Temple's bound by hand for the lowest Pᵉ level of charges −3, −1, +6 with masses 5, 1, 20

Particles 1, 2 and 3 have charges −3, −1, +6 and masses 5, 1, 20, and move in continuous space. With ħ = 1,
H = p₁²/10 + p₂²/2 + p₃²/40 − 18/r₁ − 6/r₂ + 3/r₁₂,
where r₁ and r₂ are measured from particle 3 and p₃ = −p₁ − p₂.
The Pᵉ sector has L = 1 and even parity. It has no s orbitals, so its continuum starts at E∞ = −162, the 2p energy of the pair (1, 3), whose reduced mass is 4. Enclose its lowest level E₁ with a single exponential, relative to the binding energy B = E∞ − E₁.

Bounds are rounded outwards (lower ones down, upper ones up). Gaps and the final percentages come from the printed numbers.

Removing the recoil. Particle 3's kinetic energy and a share of particle 1's attraction form a hydrogenic problem, with no s wave in this sector, so p₃²/40 − 3.6/r₁ ≥ −20 × 3.6²/8. That leaves an atom with a fixed centre:
H ≥ H′ = p₁²/10 + p₂²/2 − 14.4/r₁ − 6/r₂ + 3/r₁₂ − 32.4

The next level. Removing the positive term 3/r₁₂ lowers the first levels to −166.5 (2p2p), −164 (2p3p), −163.125 (2p4p) and −162.72 (2p5p). On 2p2p, 2p3p and 2p4p, r₁₂ has the matrix D ≈ [0.8368, −0.2941, −0.1229; −0.2941, 2.085, −0.6264; −0.1229, −0.6264, 3.834], and by Cauchy–Schwarz 1/r₁₂ is at least the operator that is D⁻¹ on them and 0 elsewhere (Bazley's projection). Adding 3D⁻¹ to their energies gives [−162.6689, 0.6071, 0.2220; 0.6071, −162.3907, 0.2824; 0.2220, 0.2824, −162.2893], with eigenvalues −163.1526, −162.5050 and −161.6912. 2p5p and the higher states stay put, so, rounding down, E₂ ≥ −162.72. With no level in between, (H − E₁)(H + 162.72) ≥ 0, which is Temple's E₁ ≥ ⟨H⟩ − σ²/(−162.72 − ⟨H⟩) for a state with ⟨H⟩ < −162.72 and variance σ².

An uncorrelated function. Take φ = A exp(−36r₁ − r₂), with wⱼ = xⱼ + iyⱼ, A = w₁z₂ − z₁w₂ and θᵢ the angle at particle i:
Hφ/φ = −162.525 − 3.9/r₂ + 3/r₁₂ − 1.8 cos θ₃.
Here ⟨1/r₂⟩ = 0.5, ⟨1/r₁₂⟩ ≈ 0.499616 and ⟨cos θ₃⟩ = 0, so ⟨H⟩ ≈ −162.525000 − 1.950000 + 1.498848 = −162.976152, which rounds up to −162.97615. Also ⟨1/r₁₂²⟩ ≈ 0.332574, ⟨1/r₂²⟩ = 1/3, ⟨1/(r₂r₁₂)⟩ ≈ 0.332621, ⟨cos² θ₃⟩ = 0.2 and ⟨cos θ₃/r₁₂⟩ ≈ 0.00460072. The covariances of 1/r₂, 1/r₁₂ and cos θ₃ are
[0.08333, 0.08281, 0; 0.08281, 0.08296, 0.004601; 0, 0.004601, 0.2000].
Weighted by the coefficients in Hφ/φ, the diagonal gives 1.2674 + 0.7466 + 0.6480 and the cross terms −1.9874, so σ² ≈ 0.6746. Subtracting 0.6746/0.25615 gives −165.61 ≤ E₁ ≤ −162.97615.

A correlated function. Take φ = A exp(−36r₁ − 1.2r₂ − 0.25r₁₂):
Hφ/φ = −162.7935 − 3.48/r₂ + 3.6/r₁₂ − 1.8 cos θ₁ − 0.3 cos θ₂ − 2.16 cos θ₃.
Here ⟨1/r₂⟩ ≈ 0.7247990, ⟨1/r₁₂⟩ ≈ 0.7240351, ⟨cos θ₁⟩ ≈ 0.03327973, ⟨cos θ₂⟩ ≈ 0.9983918 and ⟨cos θ₃⟩ ≈ 0.006933277, so ⟨H⟩ ≈ −162.793500 − 2.522301 + 2.606526 − 0.059904 − 0.299518 − 0.014976 = −163.083673, which rounds up to −163.08367. The covariances of 1/r₂, 1/r₁₂, cos θ₁, cos θ₂ and cos θ₃ are
[0.1749270, 0.1730137, 0.009611875, −0.001105403, −7.676407e-6; 0.1730137, 0.1738630, −3.663593e-5, −0.001099078, 0.009611875; 0.009611875, −3.663593e-5, 0.1998795, −6.105988e-5, −0.1993849; −0.001105403, −0.001099078, −6.105988e-5, 2.075078e-5, −6.141126e-5; −7.676407e-6, 0.009611875, −0.1993849, −6.141126e-5, 0.2000324].
Weighted by the coefficients in Hφ/φ, the diagonal gives 2.11844 + 2.25326 + 0.64761 + 0.000002 + 0.93327 and the cross terms −5.91423, so σ² ≈ 0.03835. Subtracting 0.03835/0.36367 gives −163.1892 ≤ E₁ ≤ −163.08367.

For scale, a separate calculation with 111 Hylleraas terms gives −163.0839176 ≤ E₁ ≤ −163.0839135, whose upper end gives B ≈ 1.08. These are several choices of exp(−αr₁ − βr₂ + γr₁₂), some tuned on a coarse grid:
choice | α, β, γ | E₁ ≤ | σ² | E₁ ≥ | gap/B
hydrogenic | 36, 20/7, 0 | −162.0262 | 10.1 | none, as ⟨H⟩ > −162.72 | –
tuned for ⟨H⟩ at γ = 0 | 36, 1.4, 0 | −163.0741 | 1.158 | −166.35 | 3.0
tuned for Temple at γ = 0 | 36, 1, 0 | −162.97615 | 0.6746 | −165.61 | 2.4
tuned for ⟨H⟩ | 36, 1.2, −0.25 | −163.08367 | 0.03835 | −163.1892 | 0.098
tuned for Temple | 36, 1.2, −0.25 | −163.08367 | 0.03835 | −163.1892 | 0.098
exact cusps | 36, 20/7, 1.25 | −162.76775 | 39.7 | −995 | 770

One more term, ψ = (1 + t f) A exp(−36r₁ − 1.2r₂ − 0.25r₁₂), with t chosen for the lower bound:
f | t | E₁ ≤ | σ² | E₁ ≥ | gap/B
r₁₂ | −0.019 | −163.0834 | 0.03384 | −163.1766 | 0.086
r₁₂² | −0.0074 | −163.08319 | 0.0294 | −163.1642 | 0.075
r₁r₂ cos θ₃ | 0.014 | −163.0837 | 0.0272 | −163.1585 | 0.069
r₂ | 0.089 | −163.0808 | 0.0320 | −163.1695 | 0.082
r₂² | 0.04 | −163.0753 | 0.02705 | −163.1515 | 0.071
(r₁₂ − r₂) | −0.02 | −163.0837 | 0.03202 | −163.1718 | 0.082
The table leaves out f = (r₁ − r₂)², r₁r₂ and r₁, each of which removes under 3% of the lower bound's error. For f = r₂², in Lehmann's form, E₁ ≥ −162.72 + ‖(H + 162.72)ψ‖²/⟨ψ|H + 162.72|ψ⟩ ≈ −162.72 − (0.1706 + 0.4441t + 9.088t²)/(0.3637 + 2.615t + 1.267t²), which at t = 0.04 is at least −163.1515.

Measured from −163.0839135, that function's upper bound is 0.80% of B higher and its lower bound 6.3% lower, against 320% without repulsion. Bazley's small matrix itself gives E₁ ≥ −163.153, which is 6.4% lower.